A rational local energy for a linear rotor in an axial field

(a) A linear rotor has H = L² + V with V = 2 cos θ − cos³θ, in units of its rotational constant. E₀ is its lowest energy with L_z = 2. Bound E₀ by Barta's inequality, with a polynomial factor in the positive function, and by a trial state.
(b) As in (a), with V = 4 cos θ − cos³θ.
(c) As in (a), with V = 6 cos θ − cos³θ.

Bounds are rounded outwards (lower ones down, upper ones up). Gaps and percentages come from the rounded numbers as printed.

(a) Writing ψ = f(θ) sin²θ e^(2iϕ) turns H into −∇² + V on f, where ∇²f = f″ + 5f′ cot θ, with weight sin⁵θ, and V gains the constant 6. With c = cos θ ∈ [−1, 1] and the constant 6 included, V = −c³ + 2c + 6.

If f > 0 and U = Hf/f, the energy of any gf is ∫f²(g′² + Ug²) with the same weight, so E₀ ≥ inf U.

Take f = 1 − c/6. Then
  f′ = (1/6) sin θ
  ∇²f = c
  U = (c⁴/6 − c³ − c²/3 + 6)/(1 − c/6)
  (6 − c)(U − 2828/513) = c⁴ − 6c³ − 2c² + 2828c/513 + 500/171 = (c + 2/3)²[(1 − c)(19/3 − c) + 14/57] + 43c²/57 ≥ 0
so E₀ ≥ 2828/513 > 5.5126.

Take f = 1 − 7c/24 + 3c²/40. Then
  f′ = (7/24 − 3c/20) sin θ
  ∇²f = −21c²/20 + 7c/4 + 3/20
  U = (−3c⁵/40 + 7c⁴/24 − 17c³/20 + 11c²/12 − 3c/2 + 117/20)/(1 − 7c/24 + 3c²/40)
  (9c² − 35c + 120)(U − 233/40) = −9c⁵ + 35c⁴ − 102c³ + 2303c²/40 + 191c/8 + 3 = (c + 1/6)²[(1 − c)[9(c − 29/18)² + 1117/18] + 149/120] + 8(c − 1/8)² + (361c/2160 + 2021/4320) ≥ 0
so E₀ ≥ 233/40 = 5.825.

Upper bound. The mean energy of any trial state is at least E₀. Take f = 1 − c/4, so that f′ = (1/4) sin θ. Averaging over the normalized measure, ⟨cⁿ⁺²⟩/⟨cⁿ⟩ = (n + 1)/(n + 7) and odd moments vanish, so ⟨c²⟩ = 1/7 and ⟨c⁴⟩ = 1/21. Then
  norm = ⟨c²/16 − c/2 + 1⟩ = 1/112 + 1 = 113/112
  kinetic = ⟨−c²/16 + 1/16⟩ = −1/112 + 1/16 = 3/56
  potential = ⟨−c⁵/16 + c⁴/2 − 7c³/8 − 5c²/8 − c + 6⟩ = 1/42 − 5/56 + 6 = 997/168
and E₀ ≤ (3/56 + 997/168)/(113/112) = 2012/339 < 5.9352.

So 5.8250 ≤ E₀ ≤ 5.9352, a gap of 1.6% of the height above the bottom of the well (7.02). Numerically (uncertified) E₀ ≈ 5.93405. On the same scale the lower bounds 5.5126 and 5.8250 miss it by 6.0% and 1.6%, and the upper by 0.016%.

(b) With c = cos θ ∈ [−1, 1] and the constant 6 included, V = −c³ + 4c + 6.

Take f = 1 − 5c/12. Then
  f′ = (5/12) sin θ
  ∇²f = 5c/2
  U = (5c⁴/12 − c³ − 5c²/3 − c + 6)/(1 − 5c/12)
  (12 − 5c)(U − 33/7) = 5c⁴ − 12c³ − 20c² + 81c/7 + 108/7 = (1 − c)[(c + 7/8)²(63/4 − 5c) + (209c/64 + 6039/1792)] ≥ 0
so E₀ ≥ 33/7 > 4.71.

Upper bound, from that function. Averaging over the normalized measure, ⟨cⁿ⁺²⟩/⟨cⁿ⟩ = (n + 1)/(n + 7) and odd moments vanish, so ⟨c²⟩ = 1/7 and ⟨c⁴⟩ = 1/21. Then
  norm = ⟨25c²/144 − 5c/6 + 1⟩ = 25/1008 + 1 = 1033/1008
  kinetic = ⟨−25c²/144 + 25/144⟩ = −25/1008 + 25/144 = 25/168
  potential = ⟨−25c⁵/144 + 5c⁴/6 − 11c³/36 − 55c²/24 − c + 6⟩ = 5/126 − 55/168 + 6 = 2879/504
and E₀ ≤ (25/168 + 2879/504)/(1033/1008) = 5908/1033 < 5.72.

So 4.71 ≤ E₀ ≤ 5.72, a gap of 12% of the height above the bottom of the well (8.69). Numerically (uncertified) E₀ ≈ 5.688. On the same scale the lower bound misses it by 11%, and the upper by 0.37%.

(c) With c = cos θ ∈ [−1, 1] and the constant 6 included, V = −c³ + 6c + 6.

Take f = 1 − c/2. Then
  f′ = (1/2) sin θ
  ∇²f = 3c
  U = (c⁴/2 − c³ − 3c² + 6)/(1 − c/2)
  (2 − c)(U − 3) = c⁴ − 2c³ − 6c² + 3c + 6 = (c + 1)[(1 − c)[(c + 1)(3 − c) + 2] + 1] ≥ 0
so E₀ ≥ 3.

Take f = 1 − 9c/10 + 3c²/8. Then
  f′ = (9/10 − 3c/4) sin θ
  ∇²f = −21c²/4 + 27c/5 + 3/4
  U = (−3c⁵/8 + 9c⁴/10 + 5c³/4 + 21c²/10 − 24c/5 + 21/4)/(1 − 9c/10 + 3c²/8)
  (15c² − 36c + 40)(U − 1307/250) = −15c⁵ + 36c⁴ + 50c³ + 279c²/50 − 474c/125 + 22/25 = (c + 13/20)²[(c − 1/6)²(99/2 − 15c) + (c + 53/96)² + 71/9216] + (c + 7/20)² + (57/1280 − 159c/32000) ≥ 0
so E₀ ≥ 1307/250 = 5.228.

Upper bound, from the last function. Averaging over the normalized measure, ⟨cⁿ⁺²⟩/⟨cⁿ⟩ = (n + 1)/(n + 7) and odd moments vanish, so ⟨c²⟩ = 1/7, ⟨c⁴⟩ = 1/21 and ⟨c⁶⟩ = 5/231. Then
  norm = ⟨9c⁴/64 − 27c³/40 + 39c²/25 − 9c/5 + 1⟩ = 3/448 + 39/175 + 1 = 13771/11200
  kinetic = ⟨−9c⁴/16 + 27c³/20 − 99c²/400 − 27c/20 + 81/100⟩ = −3/112 − 99/2800 + 81/100 = 1047/1400
  potential = ⟨−9c⁷/64 + 27c⁶/40 − 573c⁵/800 − 45c⁴/32 + 431c³/100 − 36c²/25 − 24c/5 + 6⟩ = 9/616 − 15/224 − 36/175 + 6 = 50529/8800
and E₀ ≤ (1047/1400 + 50529/8800)/(13771/11200) < 5.2782.

So 5.2280 ≤ E₀ ≤ 5.2782, a gap of 0.49% of the height above the bottom of the well (10.3). Numerically (uncertified) E₀ ≈ 5.27617. On the same scale the lower bounds 3.0000 and 5.2280 miss it by 22% and 0.47%, and the upper by 0.020%.